Choosing N-representability conditions beyond P, Q and G: 8 electrons in 6 orbitals of the cation [CH2+]N=C(N)N

The cation C₂H₆N₃⁺ (SMILES [CH2+]N=C(N)N, with its heavy atoms numbered from the left). Bond lengths in Å: C3–N4, C3–N5 1.33; N5–H11 1.01. We keep 8 electrons in 6 localized RHF/6-31G orbitals, and freeze the other 30. Filled in the mean field: 1 = σ(N5–H11), 2 = sp(N2), 3 = π(C3–N4), 4 = π(C3–N5). Empty: 5 = π*(N4–C3–N5), 6 = σ*(N5–H11).

H = Σ h_pq E_pq + ½ Σ (pq|rs)(E_pq E_rs − δ_qr E_ps), where E_pq = a_p†a_q + b_p†b_q, and a and b annihilate up and down electrons. Our bounds are for this finite model, defined by these rounded integrals, with h_pq = h_qp, (pq|rs) = (qp|rs) = (rs|pq) and all others zero. Repulsion integrals under 5 were replaced by their mean field. All energies are in millihartree.
h11 = −3689, h22 = −2747, h33 = −2696, h44 = −3269, h55 = −2667, h66 = −2533, h12 = −1, h13 = −2, h14 = 6, h16 = −361, h23 = −99, h24 = −54, h25 = 92, h34 = −63, h35 = 130, h45 = −132, h56 = 6
(11|11) = 771, (11|22) = 193, (11|33) = 224, (11|44) = 533, (11|55) = 323, (11|66) = 682, (22|22) = 679, (22|33) = 241, (22|44) = 241, (22|55) = 373, (22|66) = 184, (33|33) = 591, (33|44) = 248, (33|55) = 389, (33|66) = 212, (44|44) = 591, (44|55) = 389, (44|66) = 477, (55|55) = 510, (55|66) = 296, (66|66) = 674
(14|14) = 46, (15|15) = 10, (16|16) = 168, (23|23) = 6, (24|24) = 6, (25|25) = 66, (34|34) = 7, (35|35) = 76, (45|45) = 76, (46|46) = 20, (56|56) = 5
(11|16) = 59, (11|23) = 11, (11|24) = −12, (11|25) = −35, (11|34) = −13, (11|35) = −32, (11|45) = 109, (22|16) = 25, (22|23) = −10, (22|24) = −10, (22|25) = 119, (22|34) = 17, (22|35) = −46, (22|45) = −46, (33|16) = 14, (33|23) = −6, (33|24) = 16, (33|25) = −43, (33|34) = −6, (33|35) = 97, (33|45) = −50, (44|16) = 125, (44|23) = 16, (44|24) = −6, (44|25) = −43, (44|34) = −6, (44|35) = −50, (44|45) = 97, (55|16) = 58, (55|23) = 20, (55|24) = 20, (55|25) = −44, (55|34) = 22, (55|35) = −49, (55|45) = −49, (66|23) = 9, (66|24) = −10, (66|25) = −30, (66|34) = −11, (66|35) = −27, (66|45) = 94
(14|15) = 21, (14|46) = 25, (14|56) = 13, (15|46) = 12, (15|56) = 7, (16|25) = −7, (16|35) = −13, (16|45) = 40, (23|25) = −13, (23|35) = −15, (24|25) = −13, (24|45) = −15, (25|35) = 6, (25|45) = 6, (34|35) = −17, (34|45) = −17, (35|45) = 7, (46|56) = 10

How cheaply can we bound the energy E of the lowest singlet to within 0.04? The variational 2-RDM (two-electron reduced density matrix) lower bound, or bootstrap, is a semidefinite program. Its unknowns are the one- and two-body moments (expectation values), and it minimizes ⟨H⟩ under conditions that the true state meets. The moments that it finds, the minimizer, need not be those of any state. They can be taken real, and averaged over spin rotations. We start with the sum rules ⟨N⟩ = 8, ⟨E_pq N⟩ = 8⟨E_pq⟩ and ⟨S²⟩ = 0, and with ⟨O†O⟩ ≥ 0 for every O that removes two electrons (the P condition), adds two (Q) or moves one (G). At each step we try further conditions, going on to larger ones, up to a limit, if none gains much. We shortlist them by their results, and from that list keep the cheapest that meets the target, or else the cheapest that gains at least nine tenths as much as the best.

For orbital 1, say, α1 = a1†a1, β1 = b1†b1, α1′ = 1 − α1, n1 = E11, m1 = 2 − n1, S1 is its spin, and z1, s1 and d1 project on zero, single and double occupation. A configuration lists the number of electrons in each orbital. The upper bound comes from a trial state, here the lowest singlet eigenvector, at −15611.007. Its main configurations, with their weights rounded down, are 222200 97.9%, 022202 0.68%, 220220 0.42%, 222020 0.40%, 202220 0.21%, 122111 0.17%. Numbers are computed in floating point unless they are called proved. Proved bounds are rounded outwards. Unproved energies and gains can be off by 1 in their last digit, as we round them so that they add up. Working uses the printed numbers, an expectation value given without working uses the unrounded moments, and a 0 may be a small number rounded.

Step 1. P, Q and G give −15611.924, which leaves a gap of 0.917. We show a few of the moments, rounded, in units of 10⁻⁵. We mostly pick ones that differ a lot from the trial state's, or that a test below depends on.
moment | meaning | trial state | minimizer
z4 | π(C3–N5) empty | 420 | 512
m1n5 | holes in σ(N5–H11) times electrons in π*(N4–C3–N5) | 267 | 843
n5n6 | electrons in π*(N4–C3–N5) times electrons in σ*(N5–H11) | 263 | 1047
S4·S6 | spin correlation of π(C3–N5) and σ*(N5–H11) | 44 | 70
E54² | a pair from π(C3–N5) to π*(N4–C3–N5) | −12610 | −13489
E61² | a pair from σ(N5–H11) to σ*(N5–H11) | −16594 | −16984
E41E65 | electrons from σ(N5–H11) to π(C3–N5) and from π*(N4–C3–N5) to σ*(N5–H11) | −1036 | −1169
Against the trial state, the minimizer changes the terms of H that move no electrons by +1.42. Among the others, it saves most on moving a pair from π(C3–N5) to π*(N4–C3–N5) (−0.67), then a pair from σ(N5–H11) to σ*(N5–H11) (−0.66), then a pair from π(C3–N5) to σ*(N5–H11) (−0.30).
With K = n5 + n6 electrons excited, ⟨K(K − 1)⟩/⟨K⟩ would be 1 for double excitations alone. It is 1.00 in the trial state and 1.36 in the minimizer, whose excitations come in larger bunches.

Erdahl's T1 condition is ⟨O†O + OO†⟩ ≥ 0 for any sum O of products of three annihilators. The three-body terms cancel. T2 is like T1, but for products of a creator followed by two annihilators. The negative eigenvalues of the whole T1 matrix, over spin orbitals, add up to −618 in those units, with most weight on products of the orbitals 455 (26%), 146 (20%), 166 (11%) and 355 (10%). Those of T2 add up to −9125, led by 5†16 (5%), 6†16 (4%), 4†45 (4%) and 3†45 (4%).

To find the numbered tests, we scan thousands of simple inequalities at the minimizer, and pick a few that it breaks, favouring short ones with a large estimated gain.

(1) The spin of σ*(N5–H11) can couple to π(C3–N5) only while that holds one electron, and S4·S6 is −¾ in a singlet and ¼ in a triplet. So S4·S6 ≤ ¼ s4.
⟨¼ s4 − S4·S6⟩ = ¼(156) − 70 = −31, which is impossible. The trial state gives 12.8.

(2) An odd number of electrons in σ(N5–H11), π*(N4–C3–N5) and σ*(N5–H11) leaves a net spin. With Y = m1 + n5 − n6 − 1 and T = S1 + 2 S4 + S5 + S6, Y + 2Tz is odd, so its square is at least 1, and averaging over rotations gives 3Y² + 4T² ≥ 3.
⟨Y²⟩ = ⟨1 − m1 − n5 + 3 n6 + 2 z1 + 2 d5 + 2 d6 + 2 m1n5 − 2 m1n6 − 2 n5n6⟩ = 100000 − 1665 − 2574 + 3(1737) + 2(731) + 2(1128) + 2(764) + 2(843) − 2(3163) − 2(1047) = 99484
⟨T²⟩ = ⟨¾ s1 + 3 s4 + ¾ s5 + ¾ s6 + 4 S1·S4 + 2 S1·S5 + 2 S1·S6 + 4 S4·S5 + 4 S4·S6 + 2 S5·S6⟩ = ¾(204) + 3(156) + ¾(319) + ¾(208) + 4(−64) + 2(78) + 2(−126) + 4(−125) + 4(70) + 2(−125) ≈ 194
⟨3Y² + 4T² − 3⟩ = 3(99484) + 4(194) − 300000 = −772, which is impossible. The trial state gives 402. Mixing in 772/1174 ≈ 66% of the trial state would repair it, so alone it can close at most that much of the gap.

(3) This tests the amplitude for moving two electrons from σ(N5–H11) and π*(N4–C3–N5) to π(C3–N5) and σ*(N5–H11) with the T2 operators u = b4†a4a5, v = b4†a1a6 and w = b1†a4a6, writing (u,v) for ⟨u†v + vu†⟩.
(u,u) = ⟨α4β4′α5 + α4′β4α5′⟩ = ⟨½ m4 − z4 + ⅔ S4·S5⟩ = ½(1180) − 512 + ⅔(−125) ≈ −5.3, which is already impossible
(v,v) = ⟨α1β4′α6 + α1′β4α6′⟩ = ⟨½ m1 − ¼ m1m4 − ¼ m1n6 + ¼ m4n6 + ⅓ S1·S4 + ⅓ S1·S6 + ⅓ S4·S6⟩ = ½(1665) − ¼(360) − ¼(3163) + ¼(509) + ⅓(−64) + ⅓(−126) + ⅓(70) = 39
(w,w) = ⟨β1′α4α6 + β1α4′α6′⟩ = ⟨½ m4 − ¼ m1m4 + ¼ m1n6 − ¼ m4n6 + ⅓ S1·S4 + ⅓ S1·S6 + ⅓ S4·S6⟩ = ½(1180) − ¼(360) + ¼(3163) − ¼(509) + ⅓(−64) + ⅓(−126) + ⅓(70) = 1123.5
(u,v) = ⟨a1†a6†a5a4⟩ = ⟨⅙ E14E65 − ⅙ E64E15⟩ = ⅙(−87) − ⅙(−87) = 0
(u,w) = ⟨−a6†b4†b1a5⟩ = ⟨−⅓ E41E65 − ⅙ E61E45⟩ = −⅓(−1169) − ⅙(1156) = 197
(v,w) = ⟨−a4†b4†b1a1⟩ = ⟨−½ E41²⟩ = −½(355) = −177.5
For O = 4u − 2v − w, (O,O) = 16(−5.3) + 4(39) + 1123.5 − 16(0) − 8(197) + 4(−177.5) ≈ −1091, which is impossible. The trial state gives 138.

T2′ extends T2 by letting each of its two squares add its own single annihilators, on any of the same orbitals, to O. Braces limit O to some orbitals. Three sets in braces give the orbitals for each of O's three factors. Doublet or quartet limits O to that spin. We can ask that a few orbitals have a positive reduced density matrix, with only the electron numbers and spins that the other orbitals can complete. Its higher moments are new unknowns, shared with any other condition on those orbitals.
A condition's cost is its number of Lagrange multipliers: one for an equation or inequality, and r(r + 1)/2 for each spin block with r rows, which makes 2034 for P, Q and G. Its least eigenvalue is that of its matrix at the current minimizer, in the moments' units, with a row for each distinct product of operators. Its gain is the rise in the bound when we add it and solve again. A density matrix has a row for each allowed state. Higher moments are chosen to make the least eigenvalue as large as possible, even where kept conditions share them.
To search for good orbitals for a type of condition, we estimate the gains of many choices, solve with up to three of the most promising, and list the best. Other candidates may just take the orbitals of a numbered test. In all we solve with 13 conditions, and list 8.
condition | cost | least eigenvalue | gain
(2) alone | 1 | – | 0.082
density matrix of {4,6} | 15 | −15 | 0.023
(1) for every choice of orbitals | 30 | – | 0.030
quartet T2 on {1,4}†{1,5,6}{4,5,6} | 78 | −61 | 0.288
T2′ on {4,6} | 81 | −56 | 0.020
T1 on {1,6}{4,6}{4,5,6} | 101 | −52 | 0.193
T2 on {1,4}†{1,4}{5,6} | 172 | −72 | 0.318
T2′ on {1,4}†{1,4}{5,6} | 336 | −80 | 0.323
We keep T2 on {1,4}†{1,4}{5,6}, and the gap falls to 0.599.

Step 2.
moment | meaning | trial state | minimizer
z1 | σ(N5–H11) empty | 697 | 701
m1n5 | holes in σ(N5–H11) times electrons in π*(N4–C3–N5) | 267 | 1374
m1n6 | holes in σ(N5–H11) times electrons in σ*(N5–H11) | 3009 | 3097
n5n6 | electrons in π*(N4–C3–N5) times electrons in σ*(N5–H11) | 263 | 1736
E64² | a pair from π(C3–N5) to σ*(N5–H11) | −2149 | −3671
⟨K(K − 1)⟩/⟨K⟩ is 1.66, against 1.00 in the trial state.

The negative eigenvalues of T1 add up to −1131, led by 266 (33%), 455 (18%), 366 (9%) and 166 (8%). Those of T2 add up to −15311, led by 1†26 (9%), 4†26 (5%), 2†14 (5%) and 6†16 (4%).

(4) An odd number of electrons in σ(N5–H11), π*(N4–C3–N5) and σ*(N5–H11) leaves a net spin. With Y = m1 + n5 − n6 − 1 and T = S1 + S5 + S6, Y + 2Tz is odd, so 3Y² + 4T² ≥ 3.
⟨Y²⟩ = ⟨1 − m1 − n5 + 3 n6 + 2 z1 + 2 d5 + 2 d6 + 2 m1n5 − 2 m1n6 − 2 n5n6⟩ = 99330
⟨T²⟩ = ⟨¾ s1 + ¾ s5 + ¾ s6 + 2 S1·S5 + 2 S1·S6 + 2 S5·S6⟩ = 228
⟨3Y² + 4T² − 3⟩ = 3(99330) + 4(228) − 300000 = −1098, which is impossible. The trial state gives 312.

(5) X = n6 − m1, the electrons in σ(N5–H11) and σ*(N5–H11) less 2, takes integer values, so X² ≥ X.
⟨X⟩ = ⟨n6 − m1⟩ = 1774 − 1637 = 137
⟨X²⟩ = ⟨m1 + n6 + 2 z1 + 2 d6 − 2 m1n6⟩ = 1637 + 1774 + 2(701) + 2(747) − 2(3097) = 113
⟨½X(X − 1)⟩ = ½(113) − ½(137) = −12, which is impossible. The trial state gives 15.6.

We solve with 14 conditions, and list 7.
condition | cost | least eigenvalue | gain
density matrix of {1,6} | 15 | −1.4 | 0.003
(4) for every choice of orbitals | 60 | – | 0.076
T2′ on {1,2} | 81 | 13 | 0.000
density matrix of {1,5,6} | 91 | −28 | 0.224
T1 on {2,3,4,5} | 220 | −94 | 0.162
T2′ on {4,5}†{1,6}{4,6} | 274 | −53 | 0.143
quartet T2 on {2,4,5}†{1,4,5,6}{3,4,5,6} | 465 | −83 | 0.276
We keep quartet T2 on {2,4,5}†{1,4,5,6}{3,4,5,6}, and the gap falls to 0.323.

Step 3. The unit is now 10⁻⁴.
moment | meaning | trial state | minimizer
m2n6 | holes in sp(N2) times electrons in σ*(N5–H11) | 2 | 27
n5n6 | electrons in π*(N4–C3–N5) times electrons in σ*(N5–H11) | 26 | 63
E64² | a pair from π(C3–N5) to σ*(N5–H11) | −215 | −325
E54m1 | an electron from π(C3–N5) to π*(N4–C3–N5), times holes in σ(N5–H11) | 10 | 16
E51E64 | electrons from σ(N5–H11) to π*(N4–C3–N5) and from π(C3–N5) to σ*(N5–H11) | 49 | 15
⟨K(K − 1)⟩/⟨K⟩ is 1.16, against 1.00 in the trial state.

The negative eigenvalues of T1 add up to −23, led by 166 (27%), 455 (18%), 355 (18%) and 255 (10%). Those of T2 add up to −332, led by 1†16 (4%), 2†13 (4%), 4†26 (4%) and 3†26 (3%).

(6) This tests the amplitude for moving a pair from π*(N4–C3–N5) to σ*(N5–H11) with the T2 operators u = b5†a1a6, v = b4†a1a6, w = b1†a4a6 and x = b6†a1a5.
(u,u) = ⟨α1β5′α6 + α1′β5α6′⟩ = ⟨½ n6 + ¼ m1n5 − ¼ m1n6 − ¼ n5n6 + ⅓ S1·S5 + ⅓ S1·S6 + ⅓ S5·S6⟩ = 1
(v,v) = ⟨α1β4′α6 + α1′β4α6′⟩ = ⟨½ m1 − ¼ m1m4 − ¼ m1n6 + ¼ m4n6 + ⅓ S1·S4 + ⅓ S1·S6 + ⅓ S4·S6⟩ = 3
(w,w) = ⟨β1′α4α6 + β1α4′α6′⟩ = ⟨½ m4 − ¼ m1m4 + ¼ m1n6 − ¼ m4n6 + ⅓ S1·S4 + ⅓ S1·S6 + ⅓ S4·S6⟩ = 113
(x,x) = ⟨α1α5β6′ + α1′α5′β6⟩ = ⟨½ n5 − ¼ m1n5 + ¼ m1n6 − ¼ n5n6 + ⅓ S1·S5 + ⅓ S1·S6 + ⅓ S5·S6⟩ = 166
(u,v) = ⟨b5†b4α1′ − b5†b4α6⟩ = ⟨⅓ E54m1 − ⅓ E54n6 − ⅙ E51E14 − ⅙ E64E56⟩ = 1
(u,w) = ⟨−a4†b5†b1a1⟩ = ⟨−½ E41E51⟩ = 0
(u,x) = ⟨−a6†b6†b5a5⟩ = ⟨−½ E65²⟩ = −11
(v,w) = ⟨−a4†b4†b1a1⟩ = ⟨−½ E41²⟩ = −15
(v,x) = ⟨−a6†b6†b4a5⟩ = ⟨−½ E64E65⟩ = 6
(w,x) = 0
For O = 14u − 10v − w + x, (O,O) = 196(1) + 100(3) + 113 + 166 − 280(1) − 28(0) + 28(−11) + 20(−15) − 20(6) − 2(0) = −233, which is impossible. The trial state gives 193. So alone it can close at most 233/426 ≈ 55% of the gap.

We solve with 14 conditions, and list 7.
condition | cost | least eigenvalue | gain
(6) alone | 1 | – | 0.021
(6) with any coefficients | 10 | −0.96 | 0.025
T2′ on {1,2} | 81 | 0.99 | 0.000
density matrix of {1,5,6} | 91 | −0.42 | 0.031
T1 on {1,4}{1,6}{4,5,6} | 130 | −2.7 | 0.040
T1 on {1,4,5,6} | 220 | −2.7 | 0.041
quartet T2 on {4,5,6}†{1,4,5,6}{3,4,5,6} | 465 | −1.8 | 0.074
We keep quartet T2 on {4,5,6}†{1,4,5,6}{3,4,5,6}, and the gap falls to 0.249.

Step 4. The unit is now 10⁻⁵.
moment | meaning | trial state | minimizer
z1 | σ(N5–H11) empty | 697 | 703
m2n6 | holes in sp(N2) times electrons in σ*(N5–H11) | 16 | 218
n5n6 | electrons in π*(N4–C3–N5) times electrons in σ*(N5–H11) | 263 | 540
E64² | a pair from π(C3–N5) to σ*(N5–H11) | −2149 | −2879
E61n6 | an electron from σ(N5–H11) to σ*(N5–H11), times electrons in σ*(N5–H11) | 103 | 119
Against the trial state, the minimizer changes the terms of H that move no electrons by +0.492. Among the others, it saves most on moving a pair from π(C3–N5) to σ*(N5–H11) (−0.146), then two electrons from σ(N5–H11) and π(C3–N5) to π*(N4–C3–N5) and σ*(N5–H11) (−0.145), then a pair from σ(N5–H11) to σ*(N5–H11) (−0.144).

The negative eigenvalues of T1 add up to −136, led by 166 (25%), 355 (22%), 455 (18%) and 255 (10%). Those of T2 add up to −2296, led by 1†16 (4%), 4†26 (4%), 3†26 (4%) and 2†14 (4%).

(7) This tests the amplitude for moving two electrons from σ(N5–H11) and π*(N4–C3–N5) to π(C3–N5) and σ*(N5–H11) with the T2 operators u = b1†a1a6, v = b6†a1a6, w = b4†a1a4 and x = b4†a1a5.
(u,u) = ⟨α1β1′α6 + α1′β1α6′⟩ = ⟨½ m1 − z1 + ⅔ S1·S6⟩ = 30
(v,v) = ⟨α1α6β6′ + α1′α6′β6⟩ = ⟨½ n6 − d6 + ⅔ S1·S6⟩ = 40
(w,w) = ⟨α1α4β4′ + α1′α4′β4⟩ = ⟨½ m4 − z4 + ⅔ S1·S4⟩ = 59
(x,x) = ⟨α1β4′α5 + α1′β4α5′⟩ = ⟨½ m1 − ¼ m1m4 − ¼ m1n5 + ¼ m4n5 + ⅓ S1·S4 + ⅓ S1·S5 + ⅓ S4·S5⟩ = 1073
(u,v) = ⟨b6†b1α1′ − b6†b1α6⟩ = ⟨−½ E61n6 + ½ E61m1⟩ = −8
(u,w) = ⟨−a6†b4†b1a4⟩ = ⟨⅙ E61m4 − ⅓ E64E41⟩ = 16
(u,x) = ⟨−a6†b4†b1a5⟩ = ⟨−⅓ E41E65 − ⅙ E61E45⟩ = 176
(v,w) = ⟨−a4†b6†b4a6⟩ = ⟨⅔ S4·S6⟩ = 34
(v,x) = ⟨−a5†b6†b4a6⟩ = ⟨−⅙ E54n6 − ⅓ E64E56⟩ = 1
(w,x) = ⟨−a5†a4α1′ + a5†a4β4′⟩ = ⟨½ E54m4 − ⅙ E54m1 − ⅙ E51E14⟩ = 73
For O = 7u + 3v − 2w − x, (O,O) = 49(30) + 9(40) + 4(59) + 1073 + 42(−8) − 28(16) − 14(176) − 12(34) − 6(1) + 4(73) = −231, which is impossible. The trial state gives 75. So alone it can close at most 231/306 ≈ 75% of the gap.

We solve with 24 conditions, and list 12.
condition | cost | least eigenvalue | gain
(7) alone | 1 | – | 0.006
(7) with any coefficients | 10 | −3.7 | 0.010
T2′ on {1,2} | 81 | 11 | 0.000
T1 on {1,4}{1,6}{4,5,6} | 130 | −15 | 0.020
T1 on {1,4,5,6} | 220 | −16 | 0.022
T2′ on {1,4,6}†{1}{4,5,6} | 396 | −3.7 | 0.010
T1 on {1,5,6}{3,4,6}{1,3,4,5} | 721 | −18 | 0.025
T1 on {1,3,4,5,6} | 875 | −18 | 0.026
density matrices of {1,4,5,6} and {2,3,4,5} | 1014 | −2.4 | 0.168
T2 on {1,3,4,5,6}†{1,4}{5,6} | 1030 | −7.1 | 0.035
T2′ on {1,4,5,6}†{4,5,6}{1,4,5,6} | 2646 | −13 | 0.125
all of T1 | 2695 | −22 | 0.064
We keep the density matrices of {1,4,5,6} and {2,3,4,5}, and the gap falls to 0.081.

Step 5.
moment | meaning | trial state | minimizer
m1m2 | holes in σ(N5–H11) times holes in sp(N2) | 16 | 29
m2n6 | holes in sp(N2) times electrons in σ*(N5–H11) | 16 | 30
n5n6 | electrons in π*(N4–C3–N5) times electrons in σ*(N5–H11) | 263 | 283
E61² | a pair from σ(N5–H11) to σ*(N5–H11) | −16594 | −16656
E61E54 | electrons from σ(N5–H11) to σ*(N5–H11) and from π(C3–N5) to π*(N4–C3–N5) | −7498 | −7635

The negative eigenvalues of T1 add up to −13, led by 156 (52%), 146 (14%), 466 (10%) and 166 (8%). Those of T2 add up to −450, led by 6†16 (6%), 1†16 (4%), 3†36 (3%) and 3†26 (3%).

We solve with 6 conditions, and list 3.
condition | cost | least eigenvalue | gain
all of T1 | 2695 | −5.3 | 0.001
T2′ on {1,3,5,6} | 2928 | −1.1 | 0.001
T2′ on {1,2,3,4,5}†{1,6}{1,2,3,4,5,6} | 7363 | −15 | 0.037
The last addition has cut the gain of all of T1 from 0.064 to 0.001. We keep T2′ on {1,2,3,4,5}†{1,6}{1,2,3,4,5,6}, and the gap falls to 0.044.

Step 6.
moment | meaning | trial state | minimizer
n5 | electrons in π*(N4–C3–N5) | 2444 | 2453
m1n5 | holes in σ(N5–H11) times electrons in π*(N4–C3–N5) | 267 | 279
n5n6 | electrons in π*(N4–C3–N5) times electrons in σ*(N5–H11) | 263 | 269
E61 | an electron from σ(N5–H11) to σ*(N5–H11) | −932 | −931
E51² | a pair from σ(N5–H11) to π*(N4–C3–N5) | −705 | −1037

The negative eigenvalues of T1 add up to −2, led by 156 (42%), 146 (24%), 166 (12%) and 116 (10%). Those of T2 add up to −126, led by 3†45 (5%), 3†33 (5%), 3†35 (5%) and 6†16 (4%).

We solve with 7 conditions, and list 5.
condition | cost | least eigenvalue | gain
density matrices of {1,2,3}, {1,2,4}, {1,2,5} and {1,2,6} | 364 | −0.02 | 0.001
quartet T2 on {1,4,5,6}†{1,3,4,5,6}{2,3,4,5,6} | 1830 | −1.2 | 0.004
all of T1 | 2695 | −0.89 | 0.001
T2′ on {1,3,5,6} | 2928 | −0.47 | 0.001
T2′ on {1,2,3,5,6}†{2,3,4,5}{2,4,5,6} | 9403 | −4.4 | 0.007
We keep quartet T2 on {1,4,5,6}†{1,3,4,5,6}{2,3,4,5,6}, and the gap falls to 0.040.

These six additions cost 11309, and meet the target, to these digits. Leaving out each addition in turn would lose 0.000, 0.000, 0.000, 0.040, 0.025 and 0.004. For comparison, P, Q and G would leave 0.354 with all of T1 at a cost of 2695, or 0.007 with all of T2′ at a cost of 30201.

For the conditions that we kept, the Lagrange multipliers write H as a constant plus terms with nonnegative expectation values (a sum-of-squares certificate, too long to print). Rounding them and the trial state, checking in exact arithmetic and rounding the result outwards proves −15611.047 ≤ E ≤ −15611.006. Strictly, that window is slightly wider than the target.
Evaluating the certificate in the trial state shows where the remaining gap is, rounded so as to add up: 0.004 in Q, 0.007 in G, 0.007 in the density matrices of {1,4,5,6} and {2,3,4,5}, 0.020 in T2′ on {1,2,3,4,5}†{1,6}{1,2,3,4,5,6} and 0.002 in quartet T2 on {1,4,5,6}†{1,3,4,5,6}{2,3,4,5,6}. The other conditions have under 0.001 each.